The size of the ground state of a Jaffe halo, from energies alone

In the continuum in three dimensions, H = −½∇² + V(r) (ħ = 1, unit mass), with V(r) = −2 ln(1 + 1/r). Without its wavefunction, bound the ground state's kinetic energy ⟨T⟩, ⟨r²⟩, ⟨1/r⟩, the probability P of r < 1, and the polarizability α, defined by the second-order shift −½αF² under a potential Fz. Each gap is relative to the middle of its interval.

Bounds are rounded outwards (lower ones down, upper ones up), and the least transition energy Δ is rounded down. Gaps and other percentages come from the printed numbers.

Validated node counts give −0.7766669 < E < −0.7766668 for the ground state, and put the lowest p level above −0.3380073. So every dipole transition costs at least Δ = 0.438659. The Thomas–Reiche–Kuhn sum Σ(Eₙ − E)|⟨n|z|0⟩|² = 0.5 then gives ⟨r²⟩ ≤ 1.5/Δ ≤ 3.4196 and ⟨T⟩ ≥ 3Δ/4 ≥ 0.32899 (Bertlmann–Martin).

For any f, the ground-state energy E(δ) of H + δf is concave in δ, with slope ⟨f⟩ at 0. So ⟨f⟩ lies between (E(δ) − E)/δ and (E − E(−δ))/δ, which need only lower bounds on E(±δ) and the upper bound on E. A numerical wavefunction was used to choose the size of δ, but any δ gives valid bounds.

For f = T, which changes the mass:
δ | E(δ) above | lower | E(−δ) above | upper | gap
0.1 | −0.73590 | 0.407 | −0.82339 | 0.468 | 14%
0.02 | −0.768080 | 0.429 | −0.785491 | 0.442 | 3.0%
0.004 | −0.7749308 | 0.4340 | −0.7784125 | 0.4365 | 0.57%

For f = r², H − δf is unbounded below, which gives no upper bound:
δ | E(δ) above | lower
0.02 | −0.72291 | 2.68
0.004 | −0.7650414 | 2.906
0.0008 | −0.7742942 | 2.965

For f = 1/r:
δ | E(δ) above | lower | E(−δ) above | upper | gap
0.05 | −0.731289 | 0.907 | −0.823732 | 0.942 | 3.8%
0.01 | −0.7674570 | 0.9209 | −0.7859443 | 0.9278 | 0.75%
0.002 | −0.7748196 | 0.9236 | −0.7785170 | 0.9251 | 0.16%

For P, f is 1 inside r = 1 and 0 outside:
δ | E(δ) above | lower | E(−δ) above | upper | gap
0.2 | −0.72411 | 0.262 | −0.83920 | 0.313 | 18%
0.04 | −0.765382 | 0.282 | −0.788353 | 0.293 | 3.8%
0.008 | −0.7743780 | 0.2861 | −0.7789719 | 0.2882 | 0.73%

From ⟨T⟩ ≤ 0.4365, Heisenberg's inequality gives ⟨r²⟩ ≥ 1.125/⟨T⟩ ≥ 2.5773, and its Coulomb version gives ⟨1/r⟩ ≤ √(⟨T⟩/0.5) ≤ 0.93435. The first is exact for a Gaussian and the second for an exponential. At the uncertified true values, ⟨T⟩ ≈ 0.43520, ⟨r²⟩ ≈ 2.9821 and ⟨1/r⟩ ≈ 0.92436, these two inequalities miss by 13% and 0.93%, while the sum rule misses ⟨r²⟩ by 15% and ⟨T⟩ by 24%.

Altogether 2.965 ≤ ⟨r²⟩ ≤ 3.4196. Since α = 2Σ|⟨n|z|0⟩|²/(Eₙ − E), Cauchy–Schwarz with the sum rule gives α ≥ ⟨r²⟩²/2.25 ≥ 3.9 (Kirkwood), and replacing each denominator by Δ gives α ≤ 2⟨r²⟩/(3Δ) ≤ 5.2.

The same steps for other parameters, each with its own small δ:
- V = −0.5 ln(1 + 1/r) has Δ = 0.052486 and 0.03936 ≤ ⟨T⟩ ≤ 0.05795, so 19.41 ≤ ⟨r²⟩ ≤ 28.58, which miss the uncertified 23.563 by 18% and 21%. Concavity gives ⟨r²⟩ ≥ 23.46, so 244 ≤ α ≤ 364.
- V = −10 ln(1 + 1/r) has Δ = 3.6608 and 2.745 ≤ ⟨T⟩ ≤ 3.344, so 0.3364 ≤ ⟨r²⟩ ≤ 0.4098, which miss the uncertified 0.37426 by 10% and 9.5%. Concavity gives ⟨r²⟩ ≥ 0.3729, so 0.0618 ≤ α ≤ 0.0747.
- V = −50 ln(1 + 1/r) has Δ = 23.758 and 17.81 ≤ ⟨T⟩ ≤ 20.74, so 0.05424 ≤ ⟨r²⟩ ≤ 0.06314, which miss the uncertified 0.059070 by 8.2% and 6.9%. Concavity gives ⟨r²⟩ ≥ 0.05883, so 0.00153 ≤ α ≤ 0.00178.